A lower bound from an effective Hamiltonian: 6 electrons in 5 orbitals of chloramine with its N–H3 and N–H4 bonds stretched to 2.30 Å

Chloramine (ClH₂N, SMILES NCl), with its N–H3 and N–H4 bonds stretched from 1.02 to 2.30 Å. We keep 6 electrons in 5 atom-centred combinations of RHF/def2-SVP orbitals, and freeze the other 20. They are 1 = sp(N), 2 = s(H3), 3 = s(H4), 4 = p(N), 5 = s(N).
H = Σ h_pq E_pq + ½ Σ (pq|rs) (E_pq E_rs − δ_qr E_ps), where E_pq = a†_p↑ a_q↑ + a†_p↓ a_q↓. It is defined by these rounded integrals, in millihartree, with h_pq = h_qp and (pq|rs) = (qp|rs) = (rs|pq). Any others are small, and are set to zero.
h11 = −2886, h22 = −1580, h33 = −1580, h44 = −2812, h55 = −3234, h12 = −20, h13 = −20, h15 = −161, h23 = −12, h24 = 1, h25 = −40, h34 = −1, h35 = −40
(11|11) = 716, (11|22) = 246, (11|33) = 246, (11|44) = 614, (11|55) = 622, (22|22) = 607, (22|33) = 145, (22|44) = 239, (22|55) = 229, (33|33) = 607, (33|44) = 239, (33|55) = 229, (44|44) = 675, (44|55) = 648, (55|55) = 757
(12|12) = 2, (13|13) = 2, (14|14) = 42, (15|15) = 93, (24|24) = 3, (25|25) = 1, (34|34) = 3, (35|35) = 1, (45|45) = 116
(11|12) = −8, (11|13) = −8, (11|15) = 52, (11|23) = 3, (11|24) = −12, (11|25) = 1, (11|34) = 12, (11|35) = 1, (22|12) = −6, (22|14) = 17, (22|15) = 18, (22|23) = 2, (22|24) = −4, (22|25) = −5, (22|34) = 1, (22|45) = 27, (33|13) = −6, (33|14) = −17, (33|15) = 18, (33|23) = 2, (33|24) = −1, (33|34) = 4, (33|35) = −5, (33|45) = −27, (44|12) = −8, (44|13) = −8, (44|15) = 12, (44|23) = 2, (44|24) = −16, (44|25) = 3, (44|34) = 16, (44|35) = 3, (55|12) = −12, (55|13) = −12, (55|15) = −41, (55|23) = 2, (55|24) = −16, (55|25) = 1, (55|34) = 16, (55|35) = 1
(12|13) = 1, (12|15) = 2, (12|24) = 2, (12|25) = 1, (12|34) = −1, (12|45) = 2, (13|15) = 2, (13|24) = 1, (13|34) = −2, (13|35) = 1, (13|45) = −2, (14|24) = 1, (14|34) = 1, (14|45) = 27, (15|24) = 2, (15|25) = −5, (15|34) = −2, (15|35) = −5, (24|34) = −1, (24|45) = 5, (25|45) = −4, (34|45) = 5, (35|45) = 4

The aim is a lower bound on the lowest singlet level from a small matrix. The search is for the few configurations that have to be treated exactly. The exact low levels and their states were computed first, by diagonalization. No proof relies on them, but they were used to pose the problem, and help to choose where to start, which bounds to try or keep and when to stop. A ket such as |udud2⟩ is the normalized, spin-adapted configuration with those occupations n1, n2, …, where u and d are single electrons that raise and lower the running spin by ½ (Condon–Shortley phases, creators in orbital order). Numbers are shown rounded, so 0.00 need not be exactly zero, and bounds are rounded outwards. Any number whose inputs aren't all shown comes from unrounded values, and a list of the lowest or largest may stop within a tie.

Setting up
E₁ ≤ E₂ ≤ … are the levels of H on the 50 singlet configurations of 6 electrons.
Measure energies from ⟨udud2|H|udud2⟩ = −9613.5. The mean field of |udud2⟩, F_pq = h_pq + Σ_r n_r [(pq|rr) − ½(pr|rq)], has F11 = −294, F22 = −192, F33 = −192, F44 = −226.5, F55 = −854.5, F12 = −54.5, F13 = −54.5, F15 = −142.5, F24 = −50, F25 = −41, F34 = 50 and F35 = −41, with the rest at most 1 in size.
The lowest diagonal energies:
  |udud2⟩ at 0
  ⟨2ud02|H|2ud02⟩ = F11 − F44 + ½(11|11) + ½(44|44) − (11|44) − 1.5(12|12) + ½(14|14) − 1.5(34|34) = −294 + 226.5 + ½·716 + ½·675 − 614 − 1.5·2 + ½·42 − 1.5·3 = 27.5 (p(N) → sp(N))
  ⟨uudd2|H|uudd2⟩ = −2(12|12) + (13|13) + (14|14) + (24|24) − 2(34|34) = −2·2 + 2 + 42 + 3 − 2·3 = 37
  ⟨0ud22|H|0ud22⟩ = F44 − F11 + ½(11|11) + ½(44|44) − (11|44) − 1.5(12|12) + ½(14|14) − 1.5(34|34) = −226.5 + 294 + ½·716 + ½·675 − 614 − 1.5·2 + ½·42 − 1.5·3 = 162.5 (sp(N) → p(N))
  |2uudd⟩ at 285.5, |2u0d2⟩ at 311.5

Round 1
Gershgorin's theorem, with positive weights w, comes from a square (w_g c_f ± w_f c_g)² in the amplitudes of each two coupled configurations. Outside a chosen model space, it puts H above the diagonal matrix G_f = H_ff − R_f/w_f, with R_f = Σ |H_fg| w_g over the others outside. If the model space has m configurations, then by min-max level m + 1 is at least the lowest row G_f.
Take |udud2⟩ as the model space. To reach a target t, start at w = 1 and keep raising each weight to the first whole number above R_f/(H_ff − t).
Take the target t = −250, the best for the fold below of ten that were tried, each raised by bisection as far as limited weights allow. Eight rows fall short, the worst needing 544/277.5 = 2.0 for |2ud02⟩, 590/287 = 2.1 for |uudd2⟩ and 791/412.5 = 1.9 for |0ud22⟩. The weights settle at 8 for |0ud22⟩; 7 for |2ud02⟩ and |uudd2⟩; 5 for |udu2d⟩ and |uud2d⟩; 2 to 4 for 32 more; 1 elsewhere. For example:
  |0ud22⟩: 162.5 − (208·5 to |uud2d⟩ + 120·5 to |udu2d⟩ + 1561 to 25 others)/8 = −238
Let i and j run over a model space, and on the span of the other configurations let H be at least a diagonal matrix with entries b_f > e. Completing the square in their amplitudes folds them into the effective Hamiltonian M_ij = H_ij − Σ_f H_if H_fj/(b_f − e) (Löwdin's partitioning). As H − e has no more negative eigenvalues than M − e, and M falls as e rises, level k is at least the lesser of e and M's k-th eigenvalue.
Fold into |udud2⟩, with b_f = G_f and e = −304. This e is a round value near the best one, which was found numerically. The largest terms:
  |2uudd⟩: coupling 91; H_ff = 285.5, b_f − e = 166
  |20ud2⟩: coupling −78; H_ff = 311.5, b_f − e = 156
  |ud202⟩: coupling 62; H_ff = 433.5, b_f − e = 80
  |ud022⟩: coupling 79; H_ff = 364.5, b_f − e = 192
Then:
  M11 = 0 − 91²/166 − 62²/80 − 78²/156 − … = −307.32
So E₁ ≥ −307.4.
A configuration with the coupling v to M's eigenvector costs the bound v²/(b_f − e), against a second-order estimate of v²/(H_ff − e). Moving it into the model space should save about the difference, but moving in a low configuration may instead raise every b_f.
Candidates:
  |2uudd⟩: H_ff = 285.5, v = 91, cost 50, estimate 14
  |2ud02⟩: H_ff = 27.5, v = 4.24, cost 0.26, estimate 0.054
  |ud202⟩: H_ff = 433.5, v = 62.2, cost 48, estimate 5.25
  |0ud22⟩: H_ff = 162.5, v = −4.24, cost 0.27, estimate 0.039
Moving in each one, with a new scan of the targets for each:
  |2uudd⟩, with t = −230: E₁ ≥ −289
  |2ud02⟩, with t = −200: E₁ ≥ −292
  |ud202⟩, with t = −250: E₁ ≥ −312
  |0ud22⟩, with t = 0.4 H_ff − 260: E₁ ≥ −297

Round 2
Take |udud2⟩ and |2uudd⟩ as the model space.
Take the target t = −230. Eight rows fall short, the worst needing 544/257.5 = 2.1 for |2ud02⟩, 538/267 = 2.0 for |uudd2⟩ and 791/392.5 = 2.0 for |0ud22⟩. The weights settle at 8 for |0ud22⟩; 7 for |2ud02⟩; 6 for |uudd2⟩; 5 for |udu2d⟩ and |uud2d⟩; 4 for |u0d22⟩; 2 to 3 for 29 more; 1 elsewhere. For example:
  |0ud22⟩: 162.5 − (208·5 to |uud2d⟩ + 120·5 to |udu2d⟩ + 1497 to 25 others)/8 = −230
Fold into |udud2⟩ and |2uudd⟩, with b_f = G_f and e = −289. The largest terms:
  |2u0d2⟩: couplings 38, 44; H_ff = 311.5, b_f − e = 77
  |20ud2⟩: couplings −78, −44; H_ff = 311.5, b_f − e = 210
  |ud202⟩: couplings 62, 2.4; H_ff = 433.5, b_f − e = 72
  |uudd2⟩: couplings −32, 52.5; H_ff = 37, b_f − e = 66
  |ud022⟩: couplings 79, 2.4; H_ff = 364.5, b_f − e = 92
Then:
  M11 = 0 − 79²/92 − 62²/72 − 78²/210 − … = −274.4
  M22 = 285.5 − 52.5²/66 − 69²/124 − 69²/132 − … = 96.7
  M12 = 90.9 + 32·52.5/66 − 38·44/77 − 78·44/210 + … = 66.5
M's lower triangle:
  |udud2⟩: −274.4
  |2uudd⟩: 66.5, 96.65
Its eigenvalues are −286.0 and 108.2. So E₁ ≥ −289.
The eigenvector for E₁ is (0.99, −0.17). Candidates:
  |2ud02⟩: H_ff = 27.5, v = 4.18, cost 0.28, estimate 0.055
  |ud202⟩: H_ff = 433.5, v = 60.9, cost 51, estimate 5.1
  |uudd2⟩: H_ff = 37, v = −40.56, cost 25, estimate 5.05
  |ud022⟩: H_ff = 364.5, v = 77.6, cost 65, estimate 9.2
  |0ud22⟩: H_ff = 162.5, v = −4.2, cost 0.30, estimate 0.039
Moving in each pair, with a new scan of the targets for each:
  |2ud02⟩ and |ud202⟩, with t = −190: E₁ ≥ −270
  |2ud02⟩ and |uudd2⟩, with t = −190: E₁ ≥ −267
  |2ud02⟩ and |ud022⟩, with t = −180: E₁ ≥ −257
  |2ud02⟩ and |0ud22⟩, with t = −160: E₁ ≥ −258
  |ud202⟩ and |uudd2⟩, with t = 0.3 H_ff − 260: E₁ ≥ −277
  |ud202⟩ and |ud022⟩, with t = −230: E₁ ≥ −259
  |ud202⟩ and |0ud22⟩, with t = −170: E₁ ≥ −261
  |uudd2⟩ and |ud022⟩, with t = 0.3 H_ff − 250: E₁ ≥ −268
  |uudd2⟩ and |0ud22⟩, with t = −230: E₁ ≥ −253
  |ud022⟩ and |0ud22⟩, with t = −170: E₁ ≥ −251

Round 3
Take |udud2⟩, |2uudd⟩, |ud022⟩ and |0ud22⟩ as the model space.
Take the target t = −170. Eight rows fall short, the worst needing 501/197.5 = 2.5 for |2ud02⟩, 535/207 = 2.6 for |uudd2⟩ and 634/542.5 = 1.2 for |udu2d⟩. The weights settle at 8 for |uudd2⟩; 7 for |2ud02⟩; 4 for |2u0d2⟩ and |u0d22⟩; 2 to 3 for 27 more; 1 elsewhere. For example:
  |uudd2⟩: 37 − (136·3 to |2udud⟩ + 68.6·4 to |2u0d2⟩ + 920 to 21 others)/8 = −163
Fold into |udud2⟩, |2uudd⟩, |ud022⟩ and |0ud22⟩, with b_f = G_f and e = −251. The largest terms:
  |2udud⟩: couplings −78.5, 0, −1.4, 0; H_ff = 509.5, b_f − e = 122
  |2u02d⟩: couplings 1.4, 69, 137, −2; H_ff = 692.5, b_f − e = 422
  |20ud2⟩: couplings −78, −44, −2, 0; H_ff = 311.5, b_f − e = 138
  |uud2d⟩: couplings 0, 3, 2.4, −208; H_ff = 462.5, b_f − e = 231
  |udu2d⟩: couplings 0, −1.7, −54, 120; H_ff = 372.5, b_f − e = 178
  |02022⟩: couplings −2, 0, −88, −1.4; H_ff = 624.5, b_f − e = 151
Then:
  M11 = 0 − 78.5²/122 − 78²/138 − 76²/222 − … = −196.2
  M22 = 285.5 − 52.5²/88 − 69²/169 − 44²/136 − … = 146.9
  M33 = 364.5 − 88²/151 − 137²/422 − 59²/187 − … = 207.3
  M44 = 162.5 − 208²/231 − 120²/178 − 93²/298 − … = −206.4
  M34 = −56 + 54·120/178 + 2.4·208/231 − 5·93/298 + … = −16.6
M's lower triangle:
  |udud2⟩: −196.2
  |2uudd⟩: 66.9, 146.9
  |ud022⟩: 75.2, −17.2, 207.3
  |0ud22⟩: 33.9, 9.2, −16.6, −206.4
Its eigenvalues are −249.8, −180.1, 159.9 and 221.6. So E₁ ≥ −251.

A trial state for E₁
Let ψ be the normalized lowest state in a trial space of selected configurations, with the mean μ (an upper bound), the residual r = (H − μ)ψ and the variance σ² = |r|². Select |udud2⟩, |2uudd⟩, |ud022⟩ and |0ud22⟩. Then μ = −40.78 and σ² = 32000. Here ψ = 0.95|udud2⟩ − 0.26|2uudd⟩ − 0.19|ud022⟩ − 0.03|0ud22⟩.
The largest |r| are 74 on |2udud⟩, 72 on |02ud2⟩ and 62 on |20ud2⟩. Totals above each cut:
  above 50: four configurations, gain 37, share 56%
  above 30: nine configurations, gain 68, share 84%
  above 20: 14 configurations, gain 73, share 94%
  above 10: 21 configurations, gain 75, share 99%
Here the gains are second-order estimates, and the shares are parts of |r|². Add all above 20, and then any whose new residuals are above it, which takes the trial space from four to 26 configurations. Then μ = −122.2 and σ² = 2210.

Result
So E₁ lies in [−251, −122.2], a window of 128.8. Diagonalization gives E₁ = −125.0 and E₂ = −26 (computed).

A second case: two N–H σ bonds of chloramine with its N–H3 and N–H4 bonds stretched to 1.60 Å

Chloramine (ClH₂N, SMILES NCl), with its N–H3 and N–H4 bonds stretched from 1.02 to 1.60 Å. We keep 4 electrons in 4 delocalized RHF/def2-SVP orbitals, named by their main parts, and freeze the other 22. Filled in the mean field: 1 = σ(N–H3) + σ(N–H4), 2 = σ(N–H3) − σ(N–H4). Empty: 3 = σ*(N–H3) + σ*(N–H4), 4 = σ*(N–H3) − σ*(N–H4).
Now H has these integrals:
h11 = −2003, h22 = −1767, h33 = −1484, h44 = −1459, h13 = −286, h24 = −242
(11|11) = 545, (11|22) = 458, (11|33) = 474, (11|44) = 456, (22|22) = 452, (22|33) = 426, (22|44) = 455, (33|33) = 456, (33|44) = 441, (44|44) = 481
(12|12) = 90, (13|13) = 132, (14|14) = 47, (23|23) = 71, (24|24) = 136, (34|34) = 105
(11|13) = 121, (11|24) = 75, (22|13) = 59, (22|24) = 70, (33|13) = 64, (33|24) = 30, (44|13) = 61, (44|24) = 77
(12|14) = −23, (12|23) = −48, (12|34) = 87, (13|24) = 108, (14|23) = 54, (14|34) = −42, (23|34) = −67

The aim is a lower bound on the lowest singlet level of one symmetry from a small matrix. The search is for the few configurations that have to be treated exactly. Again the exact levels and states were used to pose the problem, and help to choose the symmetry, where to start, which bounds to try or keep and when to stop.

Setting up
Every term of H conserves the parity of n2 + n4. E₁ ≤ E₂ ≤ … are the levels of H on the 12 singlet configurations of 4 electrons with n2 + n4 even.
Measure energies from ⟨2200|H|2200⟩ = 2h11 + 2h22 + (11|11) + (22|22) + 4(11|22) − 2(12|12) = −2·2003 − 2·1767 + 545 + 452 + 4·458 − 2·90 = −4891. The mean field of |2200⟩ has F11 = −632, F22 = −489, F33 = 113 and F44 = 180, with the rest at most 1 in size.
The lowest diagonal energies:
  |2200⟩ at 0
  ⟨2u0d|H|2u0d⟩ = F44 − F22 − (22|44) + 2(24|24) = 180 + 489 − 455 + 2·136 = 486
  ⟨u2d0|H|u2d0⟩ = F33 − F11 − (11|33) + 2(13|13) = 113 + 632 − 474 + 2·132 = 535
  |2020⟩ at 550

Round 1
Take |2200⟩ as the model space.
Take the target t = 0.3 H_ff − 150, the best for the fold below of ten that were tried, each raised by bisection as far as limited weights allow. Five rows fall short, the worst needing 696/524.5 = 1.3 for |u2d0⟩, 710/535 = 1.3 for |2020⟩ and 900/770 = 1.2 for |uudd⟩. The weights settle at 37 for |2020⟩; 35 for |u2d0⟩; 32 for |2u0d⟩; 31 for |uudd⟩; 29 for |udud⟩; 27 for |0220⟩; 26 for |2002⟩; 25 for |0202⟩; 21 for |u0d2⟩ and |0u2d⟩; 18 for |0022⟩. For example:
  |2020⟩: 550 − (120·29 to |udud⟩ + 95·32 to |2u0d⟩ + 13212 to 7 others)/37 = 17
Fold into |2200⟩, with b_f = 0.3 H_ff − 150 and e = −236. This e is a round value near the best one, which was found numerically. The largest terms:
  |2002⟩: coupling 136; H_ff = 723, b_f − e = 303
  |uudd⟩: coupling −94; H_ff = 886, b_f − e = 352
  |udud⟩: coupling −162; H_ff = 890, b_f − e = 353
  |0220⟩: coupling 132; H_ff = 859, b_f − e = 344
Then:
  M11 = 0 − 162²/353 − 136²/303 − 132²/344 − … = −237.2
So E₁ ≥ −237.2.
Candidates:
  |2020⟩: H_ff = 550, v = 71, cost 20, estimate 6.4
  |2002⟩: H_ff = 723, v = 136, cost 61, estimate 19
  |u2d0⟩: H_ff = 535, v = 1.4, cost 0.008, estimate 0.003
  |udud⟩: H_ff = 890, v = −162, cost 74, estimate 23
Moving in each one, with a new scan of the targets for each, but keeping equal weights where they do nearly as well:
  |2020⟩, with equal weights: E₁ ≥ −202
  |2002⟩, with t = 0.6 H_ff − 340: E₁ ≥ −183
  |u2d0⟩, with t = 30: E₁ ≥ −209
  |udud⟩, with t = 30: E₁ ≥ −194

Round 2
Take |2200⟩ and |2002⟩ as the model space.
Take the target t = 0.6 H_ff − 340. Six rows fall short, the worst needing 696/554 = 1.3 for |u2d0⟩, 605/560 = 1.1 for |2020⟩ and 749/696 = 1.1 for |udud⟩. The weights settle at 33 for |u2d0⟩; 29 for |2u0d⟩ and |2020⟩; 27 for |0220⟩ and |udud⟩; 26 for |uudd⟩; 25 for |0u2d⟩; 24 for |0202⟩ and |u0d2⟩; 18 for |0022⟩. For example:
  |u2d0⟩: 535 − (162·25 to |0u2d⟩ + 129·29 to |2u0d⟩ + 10476 to 5 others)/33 = −19
Fold into |2200⟩ and |2002⟩, with b_f = 0.6 H_ff − 340 and e = −183. The largest terms:
  |2020⟩: couplings 71, 105; H_ff = 550, b_f − e = 173
  |uudd⟩: couplings −94, −187; H_ff = 886, b_f − e = 375
  |udud⟩: couplings −162, 66; H_ff = 890, b_f − e = 377
  |0220⟩: couplings 132, 0; H_ff = 859, b_f − e = 358
  |0202⟩: couplings 47, 90; H_ff = 920, b_f − e = 395
Then:
  M11 = 0 − 162²/377 − 132²/358 − 71²/173 − … = −176.3
  M22 = 723 − 187²/375 − 105²/173 − 132²/741 − … = 509.3
  M12 = 136 − 94·187/375 − 71·105/173 + 162·66/377 + … = 63.7
M's lower triangle:
  |2200⟩: −176.3
  |2002⟩: 63.7, 509.3
Its eigenvalues are −182.2 and 515.2. So E₁ ≥ −183.
The eigenvector for E₁ is (1.00, −0.09). Candidates:
  |2u0d⟩: H_ff = 486, v = 0.37, cost 0.001, estimate 0.000
  |2020⟩: H_ff = 550, v = 61, cost 22, estimate 5.1
  |u2d0⟩: H_ff = 535, v = 1.4, cost 0.012, estimate 0.003
  |udud⟩: H_ff = 890, v = −167, cost 74, estimate 26
  |0220⟩: H_ff = 859, v = 131.4, cost 48, estimate 17
Moving in each pair, with a new scan of the targets for each, but keeping equal weights where they do nearly as well:
  |2u0d⟩ and |2020⟩, with t = 0.2 H_ff + 150: E₁ ≥ −146.3
  |2u0d⟩ and |u2d0⟩, with t = 270: E₁ ≥ −144.4
  |2u0d⟩ and |udud⟩, with t = 260: E₁ ≥ −129.3
  |2u0d⟩ and |0220⟩, with t = 0.6 H_ff − 170: E₁ ≥ −120.3
  |2020⟩ and |u2d0⟩, with t = 290: E₁ ≥ −130.6
  |2020⟩ and |udud⟩, with equal weights: E₁ ≥ −120.5
  |2020⟩ and |0220⟩, with equal weights: E₁ ≥ −132.3
  |u2d0⟩ and |udud⟩, with t = 200: E₁ ≥ −126.4
  |u2d0⟩ and |0220⟩, with t = 170: E₁ ≥ −111.6
  |udud⟩ and |0220⟩, with t = 90: E₁ ≥ −98.3

Round 3
Take |2200⟩, |2002⟩, |udud⟩ and |0220⟩ as the model space.
Take the target t = 90. Two rows fall short, needing 554/396 = 1.4 for |2u0d⟩ and 554/445 = 1.2 for |u2d0⟩. The weights settle at 2 for |2u0d⟩, |u2d0⟩ and |2020⟩; 1 elsewhere. For example:
  |2u0d⟩: 486 − (129·2 to |u2d0⟩ + 95·2 to |2020⟩ + 330 to 4 others)/2 = 97
Fold into |2200⟩, |2002⟩, |udud⟩ and |0220⟩, with b_f = G_f and e = −98.3. The largest terms:
  |2020⟩: couplings 71, 105, 120, 90; H_ff = 550, b_f − e = 369
  |u2d0⟩: couplings 1.4, 0, 62, −79; H_ff = 535, b_f − e = 258
  |uudd⟩: couplings −94, −187, 130, −187; H_ff = 886, b_f − e = 491
  |0202⟩: couplings 47, 90, 120, 105; H_ff = 920, b_f − e = 507
  |0u2d⟩: couplings 0, 0, 47, −64; H_ff = 1302, b_f − e = 404
  |0022⟩: couplings 0, 132, −162, 136; H_ff = 1496, b_f − e = 1200
Then:
  M11 = 0 − 93.5²/491 − 71²/369 − 47²/507 − … = −35.8
  M22 = 723 − 187²/491 − 105²/369 − 90²/507 − … = 590.8
  M33 = 890 − 120²/369 − 130²/491 − 120²/507 − … = 741.1
  M44 = 859 − 187²/491 − 79²/258 − 90²/369 − … = 694.3
  M24 = 0 − 187·187/491 − 105·90/369 − 90·105/507 + … = −130.4
M's lower triangle:
  |2200⟩: −35.8
  |2002⟩: 71.8, 590.8
  |udud⟩: −171.75, 78.1, 741.1
  |0220⟩: 69.8, −130.4, 106.2, 694.3
Its eigenvalues are −98.3, 492.5, 757.1 and 839.0. So E₁ ≥ −98.3.

A trial state for E₁
Select |2200⟩, |2002⟩, |udud⟩ and |0220⟩. Then μ = −76.59 and σ² = 10900. Here ψ = 0.96|2200⟩ + 0.18|udud⟩ − 0.18|2002⟩ − 0.15|0220⟩.
The largest |r| are 73 on |0022⟩, 58 on |2020⟩ and 35 on |0202⟩. Add all above 30, which takes the trial space from four to seven configurations. Then μ = −87.76 and σ² = 1440.

Result
So E₁ lies in [−98.3, −87.7], a window of 10.6. Diagonalization gives E₁ = −89.44 and E₂ = 269 (computed).